Temple's bound for H₇⁶⁺ as a piece of the triangular lattice

Nuclei 1–7, each of charge 1, are fixed in the xy plane at (0,2), (2,2), (3,1), (3,3), (4,0), (4,2) and (4,4), with x in units of 1 and y in units of √3. An electron in ℝ³, at distances r₁, …, r₇ from them, has H = −½Δ − 1/r₁ − … − 1/r₇ in atomic units. We enclose its ground energy E from a trial function's mean ⟨H⟩ and variance σ².

Bounds are rounded outwards (lower ones down, upper ones up), and gaps come from the printed numbers. Each basis's ⟨H⟩ and Eckart's numerator are rounded up, and ρ and Eckart's denominator down.

The point group C₂v makes the sites within {3,4} and {5,7} equivalent. The distances, which the sums use unrounded, are
site | to 1 | to 2 | to 3 | to 4 | to 5 | to 6 | to 7 | others' charge/distance, summed | ⟨H⟩ in its 1s orbital
1 | 0 | 2 | 3.46 | 3.46 | 5.29 | 4 | 5.29 | 1.71 | −2.17
2 | 2 | 0 | 2 | 2 | 4 | 2 | 4 | 2.50 | −2.89
3 | 3.46 | 2 | 0 | 3.46 | 2 | 2 | 5.29 | 2.27 | −2.68
5 | 5.29 | 4 | 2 | 5.29 | 0 | 3.46 | 6.93 | 1.56 | −2.03
6 | 4 | 2 | 2 | 2 | 3.46 | 0 | 3.46 | 2.33 | −2.74

The ground state has no node, so the group leaves it unchanged, and all trial functions below are invariant too. If ρ is at most the next level of that symmetry, then ⟨(H−E)(H−ρ)⟩ ≥ 0, so E ≥ ⟨H⟩ − σ²/(ρ − ⟨H⟩) once ⟨H⟩ < ρ. Birman–Schwinger with N Sturmian shells on each of the 7 sites and a bounded tail certifies these floors under the first three such levels:
N | lowest | second | third | time
2 | −4.63 | −4.53 | −4.51 | 30 ms
4 | −3.31 | −2.83 | −2.70 | 40 ms
6 | −3.16 | −2.59 | −2.36 | 0.1 s
8 | −3.14 | −2.55 | −2.29 | 0.3 s
12 | −3.130 | −2.528 | −2.264 | 4.5 s
So take ρ = −2.53.

As a first trial function u, add up
−e^(−0.15r₁²) + e^(−1.2r₁²);
3e^(−0.15r₂²) + 10e^(−1.2r₂²);
5e^(−1.2rᵢ²) for i = 3,4;
e^(−1.2rᵢ²) for i = 5,7;
e^(−0.15r₆²) + 7e^(−1.2r₆²).
With T = −½Δ and V = T − H, normalized u has ⟨T⟩ = 0.584, ⟨V⟩ = 3.607, ‖Tu‖² = 1.223, 2⟨Tu,Vu⟩ = 5.748 and ⟨V²⟩ = 14.347. So ⟨H⟩ is in [−3.024, −3.023] and σ² = ‖Hu‖² − ⟨H⟩² ≈ 1.223 − 5.748 + 14.347 − 9.139, from unrounded integrals, is at most 0.683, which gives E ≥ −3.024 − 0.683/0.493 ≥ −4.41.

Now give each site Gaussians with exponents 0.03×2.5ʲ, j = 0–31 for s, 1–10 for p, 1–6 for d and 2–4 for f, and keep their combinations of that symmetry; the interval integrals take 31 s. Temple uses the Ritz vector, and Lehmann's bound is Temple's maximized over the basis, which grows in j or in angular momentum, whichever gives the smaller σ². The split is the percentage of σ² within 0.1 of a site, from 0.1 to 1, and beyond 1 (uncertified).
basis | size | ⟨H⟩ | σ² ≤ | split | Temple | Lehmann | its gap/(−E)
s, j≤3 | 20 | −3.049 | 0.544 | 34/53/13 | −4.10 | −4.02 | 31%
s, j≤6 | 35 | −3.101 | 0.327 | 72/20/8 | −3.68 | −3.61 | 16%
s, j≤10 | 55 | −3.103 | 0.108 | 49/27/24 | −3.30 | −3.27 | 5.3%
sp, j≤10 | 125 | −3.1256 | 0.0569 | 88/8/4 | −3.222 | −3.216 | 2.9%
sp, j≤15 | 150 | −3.1256 | 0.0123 | 49/34/17 | −3.147 | −3.143 | 0.56%
spd, j≤15 | 222 | −3.12647 | 0.00570 | 96/3/1 | −3.1361 | −3.1356 | 0.29%
spd, j≤20 | 247 | −3.12647 | 0.000816 | 71/19/10 | −3.1279 | −3.1277 | 0.039%
spd, j≤25 | 272 | −3.126474 | 0.000351 | 34/44/22 | −3.12707 | −3.12684 | 0.012%
spdf, j≤25 | 314 | −3.126485 | 0.000120 | 59/26/15 | −3.12669 | −3.12664 | 0.0050%
spdf, j≤31 | 344 | −3.1264858 | 6.75×10⁻⁵ | 28/46/26 | −3.126599 | −3.126550 | 0.0021%
In the last row Temple's bound is 6.75×10⁻⁵/0.596 ≈ 0.00011 under ⟨H⟩, and beats the Sturmian floor −3.130.

Raising the top exponent from 27940 to 2.7×10⁶ divides σ² by 7.0 and lifts Temple's bound by 0.0082, while the unrounded ⟨H⟩ moves by 8×10⁻⁹. A missing cusp costs variance in proportion to (charge × ψ)² at the site. The best ψ has |ψ| = 0.064 at {1}, |ψ| = 0.47 at {2}, |ψ| = 0.26 at {3,4}, |ψ| = 0.027 at {5,7} and |ψ| = 0.36 at {6}, which, counting every site, predicts shares of 1%, 45%, 28%, <1% and 26%; within 0.1 of the sites, the row spd, j≤15 has 1%, 44%, 28%, <1% and 27%.

Leaving out some of the 344 functions moves the two unrounded bounds as follows:
left out | ⟨H⟩ rises by | Lehmann falls by
j>10 | 6.6×10⁻⁶ | 0.083
exponents up to 0.075 | 3.6×10⁻⁷ | 1.7×10⁻⁶
p | 0.00065 | 0.0094
d | 0.00069 | 0.0058
f | 1.1×10⁻⁵ | 0.00020
those on {1} | 0.00035 | 0.00048
those on {2} | 0.021 | 0.018
those on {3,4} | 0.014 | 0.037
those on {5,7} | 0.00015 | 0.00072
those on {6} | 0.012 | 0.0096

The second level's floor from N = 2, −4.53, is under E itself and can't serve as ρ. With ρ = −2.83 from N = 4, Temple's last gap would be 0.00023 in place of 0.00011. Ignoring symmetry, ρ couldn't exceed the first excited level, about −2.632 (uncertified), which would widen the gap at least 1.2-fold. Lehmann's method with two levels under ρ = −2.27 gives E ≥ −3.126530. Its floor for the second level of this symmetry, with the second Ritz value, puts that level in [−2.52283, −2.52271], which is [0.60365, 0.60382] above E. By Eckart's inequality, at most (⟨H⟩ − E)/(ρ − E) ≤ 4.5×10⁻⁵/0.596 ≤ 7.6×10⁻⁵ of the last Ritz vector's squared norm lies outside the true state. Altogether −3.12653 ≤ E ≤ −3.1264858.